Classical Heisenberg spins on the hexagonal lattice of chains, with J₁, J₂, J₄, J₅ and J₆

The infinite hexagonal lattice of chains consists of the integer points (x, y, z), with metric R² = 3x² + 3xy + 3y² + 2z². Each site has a classical unit vector S in three dimensions, and H = Σ J Sᵢ·Sⱼ, counting each pair once, with couplings labelled by symmetry class.

class | R² | example | pairs per site
1 | 2 | (0,0,0) to (0,0,1) | 1
2 | 3 | (0,0,0) to (1,0,0) | 3
4 | 8 | (0,0,0) to (0,0,2) | 1
5 | 9 | (0,0,0) to (1,1,0) | 3
6 | 11 | (0,0,0) to (1,0,2), Δz = ±2 | 6

Bound the ground-state energy per site, E₀, for (J₁, J₂, J₄, J₅, J₆) = (−6, 3, 1, 1, −1), (6, −4, 1, 5, 1), (10, −2, 6, 1, 5) and (8, −2, −6, 7, 2).

Decimal bounds are rounded outwards (lower ones down, upper ones up). Gaps come from the printed bounds.

The Luttinger–Tisza method relaxes |S| = 1 on every site to ⟨|S|²⟩ = 1 on average. The energy is then a quadratic form in Fourier modes, so E₀ ≥ min λ(k), where λ is Λ = ½ Σ J e^(ik·r), summed over the separations r. Here k·r = ux + vy + wz.
Λ = J₁ cos w + J₂(cos u + cos(u−v) + cos v) + J₄ cos 2w + J₅(cos(2u−v) + cos(u+v) + cos(u−2v)) + 2J₆(cos u cos 2w + cos u cos v cos 2w + sin u sin v cos 2w + cos v cos 2w)

Symmetric points of the zone give:
k₁ = (0°, 0°, 0°): J₁ + 3J₂ + J₄ + 3J₅ + 6J₆
k₂ = (180°, 0°, 0°): J₁ − J₂ + J₄ − J₅ − 2J₆
k₃ = (0°, 0°, 180°): 3J₂ + J₄ + 3J₅ + 6J₆ − J₁
k₄ = (120°, −120°, 0°): (2J₁ − 3J₂ + 2J₄ + 6J₅ − 6J₆)/2
k₅ = (180°, 0°, 180°): J₄ − J₁ − J₂ − J₅ − 2J₆
k₆ = (−120°, 120°, 180°): (2J₄ + 6J₅ − 2J₁ − 3J₂ − 6J₆)/2

For (−6, 3, 1, 1, −1), in terms of each class's mean C = ⟨Sᵢ·Sⱼ⟩, the energy per site is E = −6C₁ + 9C₂ + C₄ + 3C₅ − 6C₆ ≥ −25. A squared sum of the spins a, b, c, … of a cluster is never negative, and averaging it over the cluster's symmetry images constrains these means. Brackets give the classes of its pairs. Elaborate squares can do better than simple ones, but are listed only where they match the best bound from λ.
On the straight row a (0,0,0), b (0,0,1), c (0,0,2) [ab, bc in class 1; ac in 4], L₁ = ⟨|a − b + c|²⟩ = 3 − 4C₁ + 2C₄ ≥ 0.
On the rhombus a (0,0,0), b (1,0,0), c (0,1,0), d (1,1,0) [ab, ac, bc, bd, cd in 2; ad in 5], ⟨|a + b + c + d|²⟩ = 4 + 10C₂ + 2C₅, so L₂ = 2 + 5C₂ + C₅ ≥ 0.
On the centred triangle a (1,−1,0), b (−1,0,0), c (0,0,0), d (0,1,0) [ac, bc, cd in 2; ab, ad, bd in 5], ⟨|a + b + c + d|²⟩ = 4 + 6C₂ + 6C₅, so L₃ = 2 + 3C₂ + 3C₅ ≥ 0.
On a (0,0,0), b (1,1,0), c (1,0,1), d (0,1,1), e (1,0,2), f (0,1,2) [ce, df in 1; cd, ef in 2; ac, ad, bc, bd, cf, de in a further class 3, with R² = 5; ab in 5; ae, af, be, bf in 6], ⟨|a + b + c + d − e − f|²⟩ = 6 − 4C₁ + 4C₂ + 2C₅ − 8C₆ + 4C₃, so 3 − 2C₁ + 2C₂ + C₅ − 4C₆ + 2C₃ ≥ 0. On a (0,0,−1), b (0,0,0), c (1,0,0), d (−1,1,0), e (0,1,0), f (0,0,1) [ab, bf in 1; bc, bd, be, ce, de in 2; ac, ad, ae, cf, df, ef in 3; af in 4; cd in 5], ⟨|2b + c + d + e − a − f|²⟩ = 9 − 8C₁ + 16C₂ + 2C₄ + 2C₅ − 12C₃ ≥ 0. Adding these two with weights 6 and 1 cancels C₃ and leaves L₄ = 27 − 20C₁ + 28C₂ + 2C₄ + 8C₅ − 24C₆ ≥ 0. So E + 17/2 = (1/4)L₁ + (1/4)L₂ + (1/4)L₃ + (1/4)L₄ ≥ 0.
In floating point, λ = 1, −7, 13, −7/2, 5, 17/2 at the symmetric points. A numerical search suggests the line k = (180°, 0, q). Along it, with t = cos q, λ = 6t² − 6t − 7, which is least at t = 1/2, where it is −17/2. The least found is −17/2, at k = (180°, 0°, 60°).
Coplanar spins at azimuth k·r on the site at r, with k = (180°, 0°, 60°), all at polar angle 90° (as whenever none is given), have C = (1/2, −1/3, −1/2, −1/3, 1/6) and E = −17/2. So E₀ = −17/2. Relative to the size of the upper bound, the gaps were 194% (bonds) and 0 (squares). The lower bound used only ⟨|S|²⟩ = 1, so it holds for every mode. The uniform mode has eigenvalue 1, so at magnetization M, E ≥ −17/2 + (19/2)M², and a field h ≥ 19, which adds −hM, saturates the spins.

For (6, −4, 1, 5, 1), E = 6C₁ − 12C₂ + C₄ + 15C₅ + 6C₆ ≥ −40.
On the sites of L₃, ⟨|a + b − c + d|²⟩ = 4 − 6C₂ + 6C₅, so L₅ = 2 − 3C₂ + 3C₅ ≥ 0.
On a (1,−1,0), b (−1,0,0), c (0,1,0), d (0,0,1), e (0,0,2) [de in 1; ad, bd, cd in 3; ab, ac, bc in 5; ae, be, ce in 6], ⟨|a + b + c + d + e|²⟩ = 5 + 2C₁ + 6C₅ + 6C₆ + 6C₃ ≥ 0. On a (0,0,−1), b (1,−1,0), c (−1,0,0), d (0,0,0), e (0,1,0), f (0,0,1) [ad, df in 1; bd, cd, de in 2; ab, ac, ae, bf, cf, ef in 3; af in 4; bc, be, ce in 5], ⟨|a − b − c + 2d − e + f|²⟩ = 9 + 8C₁ − 12C₂ + 2C₄ + 6C₅ − 12C₃ ≥ 0. Adding these two with weights 2 and 1 cancels C₃ and leaves L₆ = 19 + 12C₁ − 12C₂ + 2C₄ + 18C₅ + 12C₆ ≥ 0. So E + 27/2 = 2L₅ + (1/2)L₆ ≥ 0.
Here λ = 16, 4, 4, 25, −8, 13 at the symmetric points. The least found is −27/2, at k = (90°, 0°, 120°).
Coplanar spins with k = (90°, 0°, 120°) have C = (−1/2, 1/3, −1/2, −1/3, −1/6) and E = −27/2. So E₀ = −27/2. The gaps were 196% (bonds) and 0 (squares).

For (10, −2, 6, 1, 5), E = 10C₁ − 6C₂ + 6C₄ + 3C₅ + 30C₆ ≥ −55.
On the sites of L₁, L₇ = ⟨|a + b + c|²⟩ = 3 + 4C₁ + 2C₄ ≥ 0.
On the sites of L₂, ⟨|b + c − a − d|²⟩ = 4 − 6C₂ + 2C₅, so L₈ = 2 − 3C₂ + C₅ ≥ 0.
On the tetrahedron a (0,0,0), b (1,1,0), c (1,0,2), d (0,1,2) [cd in 2; ab in 5; ac, ad, bc, bd in 6], ⟨|a + b + c + d|²⟩ = 4 + 2C₂ + 2C₅ + 8C₆, so L₉ = 2 + C₂ + C₅ + 4C₆ ≥ 0. So E + 83/2 = (5/2)L₇ + (9/4)L₈ + (3/4)L₉ + (1 + C₄) + 27(1 + C₆) ≥ 0.
Here λ = 43, 7, 23, 7, −13, −13 at the symmetric points. A numerical search suggests the line k = (0, 0, q). Along it, with t = cos q, λ = 72t² + 10t − 39, which is least at t = −5/72, where it is −2833/72. The least found is −39.3472, at k = (0°, 0°, 94°). A grid of N steps along each reciprocal period misses at most B(2π/N)²/8, where B sums bounds on Λ's second derivatives in those phases. With B = 214, the grids N = 8, 64, 8192 (refined only where needed, in interval arithmetic) have the least λ = −39, −39.2884, −39.3472, and so prove E₀ ≥ −55.6, −39.55, −39.3473.
Coplanar spins with k = (0°, 0°, 94°) have C = (−0.069756, 1, −0.990268, 1, −0.990268) and E ≤ −39.3472. So −39.3473 ≤ E₀ ≤ −39.3472. The gaps were 40% (bonds), 5.5% (squares) and 0.00025% (Luttinger–Tisza, all from the grid and rounding).

For (8, −2, −6, 7, 2), E = 8C₁ − 6C₂ − 6C₄ + 21C₅ + 12C₆ ≥ −53.
On a (1,−1,0), b (−1,0,0), c (0,0,0), d (0,1,0), e (0,0,2) [ac, bc, cd in 2; ce in 4; ab, ad, bd in 5; ae, be, de in 6], L₁₀ = ⟨|a + b − c + d + e|²⟩ = 5 − 6C₂ − 2C₄ + 6C₅ + 6C₆ ≥ 0.
On (2,0,0), (0,1,0), (1,2,0) [all pairs in class 5], ⟨|a + b + c|²⟩ = 3 + 6C₅, so L₁₁ = 1 + 2C₅ ≥ 0. So E + 51/2 = 2L₃ + 2L₁₀ + (3/2)L₁₁ + 8(1 + C₁) + 2(1 − C₄) ≥ 0.
Here λ = 29, −7, 13, 20, −23, 4 at the symmetric points. A numerical search suggests the line k = (q, 0, 180°). Along it, with t = cos q, λ = 14t² + 18t − 19, which is least at t = −9/14, where it is −347/14. The least found is −24.7857, at k = (130°, 0°, 180°). With B = 188, the grids N = 8, 64, 8192 have the least λ = −24.7279, −24.7847, −24.7857, and so prove E₀ ≥ −39.3, −25.02, −24.7858, in 0.1 s.
Coplanar spins with k = (130°, 0°, 180°) have C = (−1, −0.09519, 1, −0.48641, −0.09519) and E ≤ −24.7857. So −24.7858 ≤ E₀ ≤ −24.7857. The gaps were 114% (bonds), 2.9% (squares) and 0.00040% (Luttinger–Tisza, all from the grid and rounding).